Quantum free energy of two quartic wells joined by a spring at T = 1/2

With ħ and Boltzmann's constant 1, H = (p_x² + p_y²)/2 + V on the whole plane, and V = (1/2)(x − y)² + (1/4)x⁴ + y⁴. Bound F = −T ln Z, where Z = tr e^(−H/T).

Bounds are rounded outwards (lower ones down, upper ones up), and the gaps between them come from the printed numbers, unless stated otherwise.

Expanded, V = (1/4)x⁴ + y⁴ + (1/2)x² − xy + (1/2)y².

Take a Gaussian state centred at 0 with covariances [2/5, 1/15; 1/15, 4/15] in position and [4/5, −1/10; −1/10, 11/10] in momentum. By Wick, ⟨x⁴⟩ = 12/25, ⟨y⁴⟩ = 16/75, ⟨x²⟩ = 2/5, ⟨xy⟩ = 1/15 and ⟨y²⟩ = 4/15, so ⟨H⟩ = 19/20 + 3/25 + 16/75 + 1/5 − 1/15 + 2/15 = 31/20. The covariances' product has eigenvalues (n + ½)² = (45 − 2√6)/150, (45 + 2√6)/150, and those Bose occupations give the entropy S = Σ[(n + 1)ln(n + 1) − n ln n] ≈ 0.3633. Any state has ⟨H⟩ − TS ≥ F (Gibbs–Bogoliubov), so F ≤ 1.3684.

Oscillator states |n,m⟩ of frequencies 3/2 and 2 have ⟨H⟩ = (1/6)n² + (3/8)m² + (5/4)n + (13/8)m + 23/16, whose lowest values are 1.438, 2.854, 3.438, 4.604, 4.854, 6.188. By Peierls's inequality their Boltzmann factors sum to at most Z, so all those with n, m ≤ 17 together give F ≤ 1.3990.

From below, V = (4/5)x² − xy + (13/10)y² − 1/4 + P with P = (1/4)(x² − 3/5)² + (y² − 2/5)² ≥ 0. Dropping P lowers every level, and leaves a harmonic well with floor −1/4, Hessian [8/5, −1; −1, 13/5] and ω² = (21 − 5√5)/10, (21 + 5√5)/10. The floor plus Σ T ln(2 sinh(ω/2T)), about −0.2500 + 0.4213 + 0.8829, gives F ≥ 1.0542.

Golden–Thompson, tr e^(A+B) ≤ tr e^A e^B, puts F above its classical value: Z ≤ (T/2π) ∫e^(−V/T). The first factor is 0.07958, and interval arithmetic puts the integral at most 2.0555, so F ≥ 0.9052.

Jensen's inequality for paths about their centroid (Feynman–Hibbs) smears V with variance 1/(12T) = 1/6 into (1/4)x⁴ + y⁴ + (3/4)x² − xy + (3/2)y² + 13/48. The same formula then bounds Z from below, with an integral of at least 0.7413, so F ≤ 1.4152.

Another split, picked for its gap in a larger basis, is V = 2x² − xy + (7/2)y² − 9/2 + P with P = (1/4)(x² − 3)² + (y² − 3/2)². Now keep P, and let Π project on the harmonic well's states of few quanta. The levels of ΠHΠ bound F from above. Replacing P by the smaller PΠ(ΠPΠ)⁻¹ΠP (Bazley–Fox) bounds it from below, and changes only finitely many harmonic levels, so the rest sum exactly. Gaps are relative to the estimated mean energy above V's minimum, Δ ≈ 1.53.
quanta | states | F ≥ | F ≤ | gap/Δ | time
1 | 3 | 0.960 | 1.473 | 34% | <0.01 s
2 | 6 | 1.321 | 1.365 | 2.9% | <0.01 s
4 | 15 | 1.3468 | 1.3491 | 0.15% | <0.01 s
6 | 28 | 1.34743 | 1.34765 | 0.014% | 0.01 s
8 | 45 | 1.347484 | 1.347508 | 0.0016% | 0.02 s
12 | 91 | 1.3474899 | 1.3474903 | 2.6×10⁻⁵% | 0.04 s
With 15 states the first levels lie in [1.3964, 1.3972], [2.64, 2.66], [3.45, 3.48], [4.13, 4.16], [4.89, 4.93], [5.69, 5.93]. With the first split, 45 states would leave an unrounded gap of 0.050% of Δ. That split's harmonic bound beats the first row's lower bound.

These are the bounds on F over a range of temperatures, with each simple method's parameters chosen anew.
T | harmonic: F ≥ | classical: F ≥ | 91 states | Gaussian: F ≤ | Peierls: F ≤ | Hibbs: F ≤
1 | 0.526 | 0.669 | [0.962, 0.963] | 1.011 | 1.048 | 0.978
1/2 | 1.054 | 0.905 | [1.347, 1.348] | 1.369 | 1.399 | 1.416
1/4 | 1.142 | 0.741 | [1.394, 1.395] | 1.412 | 1.437 | 1.738
1/8 | 1.148 | 0.517 | [1.396, 1.397] | 1.413 | 1.438 | 3.059